Casimir bounds for spins 2 on an 8-site fragment of the face-centred cubic lattice

All 8 sites have spin s = 2. H = Σ J Sᵢ·Sⱼ over 12 bonds:
J = 2 on 1–2, 1–4, 2–4, 5–6, 5–7
J = 1 on 6–7
J = −1 on 2–5, 2–6, 3–6, 4–5, 4–7, 7–8
Bound E₀, the lowest of its 390,625 energies, by splitting H into solvable pieces.

Bounds are rounded outwards (lower ones down, upper ones up). Gaps, the slack and its shares come from the printed numbers.

If H is a sum of pieces, E₀ is at least the sum of their lowest eigenvalues. S(A) sums the spins on the sites A, so S(A)² = Σ s(s+1) + 2Σ Sᵢ·Sⱼ. Two such spins of sizes a and b, coupled to c (written a ⊗ b → c), have S(A)·S(B) = [c(c+1) − a(a+1) − b(b+1)]/2. Images are under (2 4)(3 8)(6 7).

Minimizing each bond, E₀ ≥ −5×2×2×(2 + 1) − 6×2×2 − 2×(2 + 1) = −90. That would need S₁·S(2,4) = −2×6 = −12, below its minimum −10.

A star is a site with some of its neighbours. A linear program shares the couplings among stars:
  S₁·S(2,4) ≥ −2×(4 + 1) = −10
  S₂·S(1,4) ≥ −2×(4 + 1) = −10; likewise S₄·S(1,2)
  1.5 S₅·S(6,7) ≥ −1.5×2×(4 + 1) = −15
  0.5 S₆·S(5,7) ≥ −0.5×2×(4 + 1) = −5; likewise S₇·S(5,6)
  −S₂·S₅ ≥ −2×2 = −4; likewise S₄·S₅
  −S₂·S₆ ≥ −2×2 = −4; likewise S₄·S₇
  −S₃·S₆ ≥ −2×2 = −4; likewise S₇·S₈
Pairs in several pieces get their full J: 2×1 = 2 on 1–2, 2–4; 1.5 + 0.5 = 2 on 5–6; 2×0.5 = 1 on 6–7 (and pairs equivalent by symmetry). So E₀ ≥ −10 − 2×10 − 15 − 2×5 − 2×4 − 2×4 − 2×4 = −79. No weights do better: ⟨Sᵢ·Sⱼ⟩ = −5 on 1–2, 1–4, 2–4, 5–6, 5–7, 6–7; 4 on 2–5, 2–6, 3–6, 4–5, 4–7, 7–8 obeys all such inequalities at this energy. But it makes S(1,2,4)² = 18 + 2×(−3×5) = −12, below its minimum 0.

Adding triangles:
  S(1,2,4)² ≥ 0
  S₅·S(6,7) ≥ −2×(4 + 1) = −10
  0.5 S(5,6,7)² ≥ 0
  −S₂·S₅ ≥ −2×2 = −4; likewise S₄·S₅
  −S₂·S₆ ≥ −2×2 = −4; likewise S₄·S₇
  −S₃·S₆ ≥ −2×2 = −4; likewise S₇·S₈
Pairs in several pieces get their full J: 2×1 = 2 on 5–6 (and pairs equivalent by symmetry). Subtract the squares' s(s+1) terms, 4.5×6 = 27. So E₀ ≥ −10 − 2×4 − 2×4 − 2×4 − 27 = −61. Bicliques such as S(2,7)·S(4,5,6) gain nothing.

S(A)², S(B)² and S(A)·S(B) commute, so mixed pieces are solvable too, bonded or not:
  S(1,2,4)² ≥ 0
  −S₂·S(5,6) + 0.5 S(5,6)² is least at 2 ⊗ 2 → 4: −4 + 0.5×6 = −1 [2 images]
  0.5 S(5,6,7)² ≥ 0
  −S₃·S₆ ≥ −2×2 = −4; likewise S₇·S₈
Pairs in several pieces get their full J: 2×1 = 2 on 5–6 (and pairs equivalent by symmetry). Subtract the squares' s(s+1) terms, 6.5×6 = 39. So E₀ ≥ −2×1 − 2×4 − 39 = −49.

Any state's mean energy bounds E₀ from above. A collinear state with 2, 5 down frustrates 1–4, 2–6, 4–5, 6–7 and gives −4×8 − 4×4 + 3×4 + 8 = −28. In a coupled state Sᵢ acts as gᵢS(A) (projection theorem), with g = 1 at first. Joining A to B adds the energy K times the product S(A)·S(B), where K = Σ J gᵢgⱼ over the bonds between them:
  Align S(3,8) to 4: g = 1/2.
  Align S(6,7) to 4: g = 1/2, inner bonds 1×4 = 4.
  S₁ with S₄, 2 ⊗ 2 → 2: product (6 − 6 − 6)/2 = −3, K = 2, energy −6; g scales by 1/2 and 1/2.
  S(1,4) with S₂, 2 ⊗ 2 → 0: product (0 − 6 − 6)/2 = −6, K = 2×2×(1/2) = 2, energy −12.
  S₅ with S(6,7), 2 ⊗ 4 → 2: product (6 − 6 − 20)/2 = −10, K = 2×2×(1/2) = 2, energy −20; g scales by (6 − 10)/6 = −2/3 and 5/3.
  S(3,8) with S(5,6,7), 4 ⊗ 2 → 6: product (42 − 20 − 6)/2 = 8, K = −2×1×(1/2)×(5/6) = −5/6, energy −20/3.
So E₀ ≤ 4 − 6 − 12 − 20 − 20/3 = −122/3, with S = 6 carried by S(3,5,6,7,8).

method | certified E₀ | relative gap to −44.492
12 bonds | ≥ −90.000 | 102%
+ 56 stars | ≥ −79.000 | 78%
+ 5 triangles | ≥ −61.000 | 37%
+ 8 bicliques | ≥ −61.000 | 37%
6 pieces as above | ≥ −49.000 | 10%
SDP, ⟨O†O⟩ ≥ 0 for O linear in the spins (16 moments, <0.1 s) | ≥ −57.001 | 28%
SDP, O quadratic (230 moments, 0.1 s) | ≥ −45.619 | 2.5%
collinear | ≤ −28.000 | 37%
coupled | ≤ −40.666 | 8.6%
matrix-product state (80 multiplets kept, S = 2, 2 s) | ≤ −44.492 | 0

Uncertified ⟨Sᵢ·Sⱼ⟩, averaged over images, in the matrix-product state (coupled state in brackets): −2.87 (−3.00) on 1–2, −2.55 (−3.00) on 2–4, 1.45 (0.00) on 2–5, 1.87 (0.00) on 2–6, 3.81 (3.33) on 3–6, −2.93 (−5.00) on 5–6, −1.93 (4.00) on 6–7. The last split's slack, −44.492 + 49 = 4.508, divides among its pieces by how far their means in that state (from unrounded correlations) exceed their minima:
piece | mean | minimum | share with images
−S₂·S(5,6) + 0.5 S(5,6)² | −0.25 | −1 | 33%
S(1,2,4)² | 1.41 | 0 | 31%
0.5 S(5,6,7)² | 1.22 | 0 | 27%
−S₃·S₆ | −3.81 | −4 | 8%
Rounding makes the shares total 99%.